Lower bounds from smaller clusters, for charges (−1, −1, −2, +3) of masses (10, 3, 3, 1)

Four point charges move in continuous three-dimensional space, with H = Σ pᵢ²/2mᵢ + Σᵢ<ⱼ qᵢqⱼ/rᵢⱼ and ħ = 1. Particles 1 to 4 have charges −1, −1, −2, +3 and masses 10, 3, 3, 1. E is the bottom of the spectrum, at zero total momentum. Labels such as 14 name groups of particles. Bound E by splitting H.

Bounds are rounded outwards (lower ones down, upper ones up). Gaps, and percentages of them, come from the printed numbers.

If H is split into pieces, E is at least the sum of their ground energies. An attraction −g/r with kinetic energy νk²/2, where the momentum k is conjugate to the separation, has the ground energy −g²/(2ν). An isolated pair has ν = 1/mᵢ + 1/mⱼ:
attracting pairs | g | ν | energy alone
14 | 3 | 1.1 | −45/11
24 | 3 | 4/3 | −3.375
34 | 6 | 4/3 | −13.5

Drop the repulsions (12, 13, 23) and divide each particle's kinetic energy equally among its attractions. Rounded down, the pairs get ν₁₄ = 13/30; ν₂₄ = ν₃₄ = 2/3, so E ≥ −½[9/(13/30) + 9/(2/3) + 36/(2/3)] ≥ −44.135. Better, particle 4 gives 0.34 to 14, 0.11 to 24 and 0.55 to 34. Then ν₁₄ = 0.44; ν₂₄ = 0.4433; ν₃₄ = 0.8833, and E ≥ −½[9/0.44 + 9/0.4433 + 36/0.8833] ≥ −40.757.

At zero total momentum p₁ can be eliminated, and any combination Σcₙpₙ with cⱼ − cᵢ = 1 (and c₁ = 0) is conjugate to the separation of i and j. A semidefinite program picks
k₁₄ = 0.43p₂ + 0.557p₃ + p₄, ν₁₄ = 0.639
k₂₄ = −0.63p₂ + 0.091p₃ + 0.37p₄, ν₂₄ = 0.792
k₃₄ = 0.016p₂ − 0.446p₃ + 0.554p₄, ν₃₄ = 1.143
To three decimals, Σνk² is 0.433p₂² + 0.432p₃² + 1.098p₄² + 0.199p₂·p₃ + 0.201p₂·p₄ + 0.2p₃·p₄, and twice the kinetic energy is 0.433p₂² + 0.433p₃² + 1.1p₄² + 0.2p₂·p₃ + 0.2p₂·p₄ + 0.2p₃·p₄. Unrounded, the latter minus the former is positive semidefinite. So E ≥ −½[9/0.639 + 9/0.792 + 36/1.143] ≥ −28.473.

A triple can also keep part of a repulsion. Each takes a positive part of the kinetic form, which fixes its three ν (rounded here, with their shares of the isolated values; the rest of each is spent in triples that lack that pair). Its energy is at least inf (hφ)/φ for its Hamiltonian h and any φ > 0 (Barta). Here log φ is a polynomial of 255 terms in compactified distances, and Bernstein expansions verify the infimum. With optimized shares:
124: potential −0.78/r₁₄ − 0.99/r₂₄ + 1/r₁₂, with ν₁₄ = 0.2792 (25%), ν₂₄ = 0.4383 (33%), ν₁₂ = 0.0919 (21%). Its pair 24 alone would have −1.118, and the triple is above −1.1280.
134: potential −2.22/r₁₄ − 4.14/r₃₄ + 2/r₁₃, with ν₁₄ = 0.6989 (64%), ν₃₄ = 0.9188 (69%), ν₁₃ = 0.1598 (37%). Its pair 34 alone would have −9.327, and the triple is above −9.7238.
234: potential −2.01/r₂₄ − 1.86/r₃₄ + 2/r₂₃, with ν₂₄ = 0.5948 (45%), ν₃₄ = 0.4056 (30%), ν₂₃ = 0.1539 (23%). Its pair 34 alone would have −4.265, and the triple is above −4.3105.
So E ≥ −1.1280 − 9.7238 − 4.3105 ≥ −15.163.

From above, 200 correlated Gaussians give E ≤ −14.831, in ball arithmetic. Relative to that energy:
pieces | E ≥ | gap | seconds
pairs, equal shares | −44.135 | 198% | –
pairs, tuned shares | −40.757 | 175% | –
pairs, mixed momenta | −28.473 | 92% | 0.02
triples | −15.163 | 2.2% | 67
Thus −15.163 ≤ E ≤ −14.831, from the row for triples. Triples close 98% of the gap that pairs leave.

The rest is uncertified. The triples' own trial energies add up to −15.099, so up to about 19% of their gap comes from bounding them, and the rest from the splitting. With the repulsions dropped, the best triples would give about −27.6. In the Gaussian state the repulsion is 0.0193 (12), 4.04 (13) and 0.0386 (23), or 30% of the pairs' gap of 13.642. Each triple's mean in that state exceeds its bound. The last column is the loss, relative to |E|, of the best splitting without that triple and its copies.
triple | mean | excess, over all copies | loss without it
124 | −1.0076 | 0.1204 | 8.1%
134 | −9.6360 | 0.0878 | 43%
234 | −4.1875 | 0.1230 | 28%

The relaxations' optimal ⟨1/r⟩, beside the Gaussian state's:
pairs | coupling | pairs' optimum | triples' optimum | Gaussians
12 | +1 | dropped | 0.71 | 0.0193
13 | +2 | dropped | 1.8 | 2.02
14 | −3 | 4.69 | 2.3 | 2.33
23 | +2 | dropped | 0.96 | 0.0193
24 | −3 | 3.79 | 1.2 | 0.0193
34 | −6 | 5.25 | 4.4 | 4.45